Energy bounds for the spin-1 XXZ chain with correlated random bonds

An infinite chain has spins Sₙ of length 1 (ħ = 1). A bond of type A adds SˣₙSˣₙ₊₁ + SʸₙSʸₙ₊₁ + 2 SᶻₙSᶻₙ₊₁ to H, and one of type B adds 0.75 (SˣₙSˣₙ₊₁ + SʸₙSʸₙ₊₁) + 1.5 SᶻₙSᶻₙ₊₁. The letters form a Markov chain: A follows A with probability 1/2, and follows B with probability 3/4. Bound the ground-state energy per site, e.

Bounds are rounded outwards (lower ones down, upper ones up). Gaps and percentages come from the printed numbers.

A and B have frequencies 3/5 and 2/5. Share each term equally among the windows of three spins that hold it. H is the sum of the windows' operators, so e is at least the mean of their lowest levels.

bonds | frequency | operator | lowest level
AA | 3/10 | 0.5 (Sˣ₁Sˣ₂ + Sʸ₁Sʸ₂) + Sᶻ₁Sᶻ₂ + 0.5 (Sˣ₂Sˣ₃ + Sʸ₂Sʸ₃) + Sᶻ₂Sᶻ₃ | −2.2594
AB | 3/10 | 0.5 (Sˣ₁Sˣ₂ + Sʸ₁Sʸ₂) + Sᶻ₁Sᶻ₂ + 0.375 (Sˣ₂Sˣ₃ + Sʸ₂Sʸ₃) + 0.75 Sᶻ₂Sᶻ₃ | −1.9818
BA | 3/10 | 0.375 (Sˣ₁Sˣ₂ + Sʸ₁Sʸ₂) + 0.75 Sᶻ₁Sᶻ₂ + 0.5 (Sˣ₂Sˣ₃ + Sʸ₂Sʸ₃) + Sᶻ₂Sᶻ₃ | −1.9818
BB | 1/10 | 0.375 (Sˣ₁Sˣ₂ + Sʸ₁Sʸ₂) + 0.75 Sᶻ₁Sᶻ₂ + 0.375 (Sˣ₂Sˣ₃ + Sʸ₂Sʸ₃) + 0.75 Sᶻ₂Sᶻ₃ | −1.6946

So e ≥ −2.0364.

From above, cut the chain into blocks in symmetrized ground states, so that cut bonds average to zero. For example, open blocks have ground energies −2.732 for A, −2.049 for B, −6.762 for AAA, −6.168 for AAB, −6.293 for ABA, −5.678 for ABB, −5.581 for BAB and −5.072 for BBB. Cuts chosen from left to right, each after seeing the bonds of the longest allowed block and the next bond, give e ≤ −1.229 for blocks of up to 2 spins, −1.533 for 4, −1.675 for 6 and −1.750 for 8.

In the optimized lower bounds below, each window may pass to the next any operator on their common spins, which can beat the shares printed above. A gap is the distance to −1.750, as a fraction of |e| ≈ 1.750.

spins | words | equal shares | gap | optimized | gap | time
3 | 4 | −2.0364 | 16% | −2.005 | 15% | 0.3 s
4 | 8 | −2.033 | 16% | −1.991 | 14% | 2 s

Hence −1.991 ≤ e ≤ −1.750. The lower bound comes from the optimized windows of four spins in this table, by a separate certificate that is not printed. As an uncertified estimate, a matrix-product state on a typical sample of 1500 bonds has −1.957 per site, which suggests that roughly 86% of this gap is the upper bound's.